Ground-state bootstrap of a circuit of five Josephson junctions on three islands

Superconducting islands 1, 2 and 3 and the ground, 0, are joined by the junctions 1–0, 1–2, 1–3, 2–3 (area 0.75) and 3–0. A junction of the default area, 1, has capacitance C and Josephson energy 3, in units of e²/2C. H = 4nᵀc⁻¹n + V, where c is the capacitance matrix in units of C, nⱼ = −i ∂/∂φⱼ counts Cooper pairs, with no cut-off, and
  V = −3 cos φ₁ − 3 cos φ₃ − 3 cos(φ₁ − φ₃) − 3 cos(φ₁ − φ₂) − 2.25 cos(φ₂ − φ₃).
Bound the ground energy E₀ on both sides.

Bounds, including derived ones, are rounded outwards (lower ones down, upper ones up). Gaps and growth factors come from the printed numbers.

Here c = [3, −1, −1; −1, 1.75, −0.75; −1, −0.75, 2.75], so the charging energy is (68n₁² + 112n₁n₂ + 80n₁n₃ + 116n₂² + 104n₂n₃ + 68n₃²)/27. The ground state is invariant under (φ₁, φ₂, φ₃) → (−φ₁, −φ₂, −φ₃). For an angle θ, write i[H, θ] = 2κm with [θ, m] = i, and V′ = i[m, V]. The stationarity of m sin tθ is the recursion 2κt⟨m cos tθ m⟩ = ⟨V′ sin tθ⟩ − ½κt³⟨cos tθ⟩. For instance, at t = 1:
  θ = φ₁: κ = 68/27, m = (17n₁ + 14n₂ + 10n₃)/17, V′ = (51 sin φ₁ + 30 sin φ₃ + 21 sin(φ₁ − φ₃) + 9 sin(φ₁ − φ₂) + 9 sin(φ₂ − φ₃))/17
    ⟨m cos θ m⟩ = (1377 − 1156⟨cos φ₁⟩ + 243⟨cos φ₂⟩ + 567⟨cos φ₃⟩ − 1377⟨cos 2φ₁⟩ − 810⟨cos(φ₁ + φ₃)⟩ + 810⟨cos(φ₁ − φ₃)⟩ − 567⟨cos(2φ₁ − φ₃)⟩ − 243⟨cos(2φ₁ − φ₂)⟩ − 243⟨cos(φ₁ + φ₂ − φ₃)⟩ + 243⟨cos(φ₁ − φ₂ + φ₃)⟩)/4624
  θ = φ₁ − φ₃: κ = 56/27, m = (7n₁ + n₂ − 7n₃)/14, V′ = (21 sin φ₁ − 21 sin φ₃ + 42 sin(φ₁ − φ₃) + 18 sin(φ₁ − φ₂) + 18 sin(φ₂ − φ₃))/14
    ⟨m cos θ m⟩ = (1134 + 567⟨cos φ₁⟩ + 567⟨cos φ₃⟩ − 784⟨cos(φ₁ − φ₃)⟩ + 486⟨cos(φ₁ − φ₂)⟩ + 486⟨cos(φ₂ − φ₃)⟩ − 567⟨cos(2φ₁ − φ₃)⟩ − 567⟨cos(φ₁ − 2φ₃)⟩ − 1134⟨cos(2φ₁ − 2φ₃)⟩ − 486⟨cos(2φ₁ − φ₂ − φ₃)⟩ − 486⟨cos(φ₁ + φ₂ − 2φ₃)⟩)/3136

For a real periodic F, H is the local energy ε = (H exp F)/exp F plus a positive form in the operators ∂ⱼ − ∂ⱼF. Take
  F = 0.5 cos φ₁ + 0.5 cos φ₃ + 0.6 cos(φ₁ − φ₃) + 0.5 cos(φ₁ − φ₂) + 0.4 cos(φ₂ − φ₃)
  ∂₁F = −0.5 sin φ₁ − 0.6 sin(φ₁ − φ₃) − 0.5 sin(φ₁ − φ₂)
  ∂₂F = 0.5 sin(φ₁ − φ₂) − 0.4 sin(φ₂ − φ₃)
  ∂₃F = −0.5 sin φ₃ + 0.6 sin(φ₁ − φ₃) + 0.4 sin(φ₂ − φ₃)
  ε = (−4248 − 5540 cos φ₁ − 620 cos φ₂ − 5540 cos φ₃ + 850 cos 2φ₁ + 1000 cos(φ₁ + φ₃) − 6700 cos(φ₁ − φ₃) − 5268 cos(φ₁ − φ₂) − 3595 cos(φ₂ − φ₃) + 850 cos 2φ₃ + 840 cos(2φ₁ − φ₃) + 300 cos(2φ₁ − φ₂) + 320 cos(φ₁ + φ₂ − φ₃) + 840 cos(φ₁ − 2φ₃) − 620 cos(φ₁ − φ₂ + φ₃) + 300 cos(φ₁ − φ₂ − φ₃) + 320 cos(φ₂ − 2φ₃) + 1008 cos(2φ₁ − 2φ₃) + 720 cos(2φ₁ − φ₂ − φ₃) + 900 cos(2φ₁ − 2φ₂) + 768 cos(φ₁ + φ₂ − 2φ₃) + 960 cos(φ₁ − 2φ₂ + φ₃) + 640 cos(2φ₂ − 2φ₃))/2700
A sum of squares proves ε ≥ −8.34, so E₀ ≥ −8.34.

At level L, an operator O combines products of up to L of V's exponentials, and of up to L − 1 with one nⱼ. Every state has ⟨O†O⟩ ≥ 0, and the ground state is stationary and has ⟨O†[H, O]⟩ ≥ 0 too. The least and greatest ⟨H⟩ that they allow bound E₀, by exactly checked semidefinite duals. The gap is from the lower bound to the best trial energy, relative to the zero-point energy, E₀ − min V ≈ 6.83.

L | operators | lower, from ⟨O†O⟩ alone | lower | upper | gap | seconds
1 | 14 | −8.14 | −7.99 | none | 0.083 | 0.1
2 | 78 | −7.480 | −7.437 | −5.26 | 0.0022 | 14

Trial states give E₀ ≤ −5.49 (a product state) and E₀ ≤ −7.422 (all |nⱼ| ≤ 9). With constraints left out at level 2:

restriction | lower | distance from the best trial energy grows by
no exponential multiplies an nⱼ | −7.58 | ×11
no product of two exponentials | −7.509 | ×5.8
no new operator uses φ₁ − φ₃ | −7.449 | ×1.8

The constraints bound other means too. The last two columns are uncertified.

mean of | certified at level 2, with ⟨H⟩ ≤ the trial energy | an optimum of ⟨O†O⟩ ≥ 0 at level 1 | product state
cos φ₁ | [0.735, 0.746] | 0.75 | 0.79
cos(φ₁ − φ₂) | [0.714, 0.732] | 0.73 | 0.47
cos(φ₁ − φ₃) | [0.7796, 0.7853] | 0.78 | 0.62
cos(φ₂ − φ₃) | [0.688, 0.706] | 0.71 | 0.47

O = −0.3 sin φ₁ + 0.3 sin φ₃ − sin(φ₁ − φ₃) − 0.2 sin(φ₁ − φ₂) − 0.2 sin(φ₂ − φ₃) has zero mean, ⟨O[H, O]⟩ ≤ 3.001 and ⟨O²⟩ ≥ 0.654, so E₁ − E₀ ≤ 4.589 (diagonalization gives 4.171). With a flux phase of π on junction 2–3 instead, level 2 and a trial state put E₀ in [−5.124, −5.111], higher by at least 2.29. Second-order perturbation theory gives −8.285, which is provably too low. The harmonic approximation min V + ½Σω, with min V ≈ −14.25 and ω ≈ 4.90, 4.90, 4.90, gives −6.9, which is provably too high.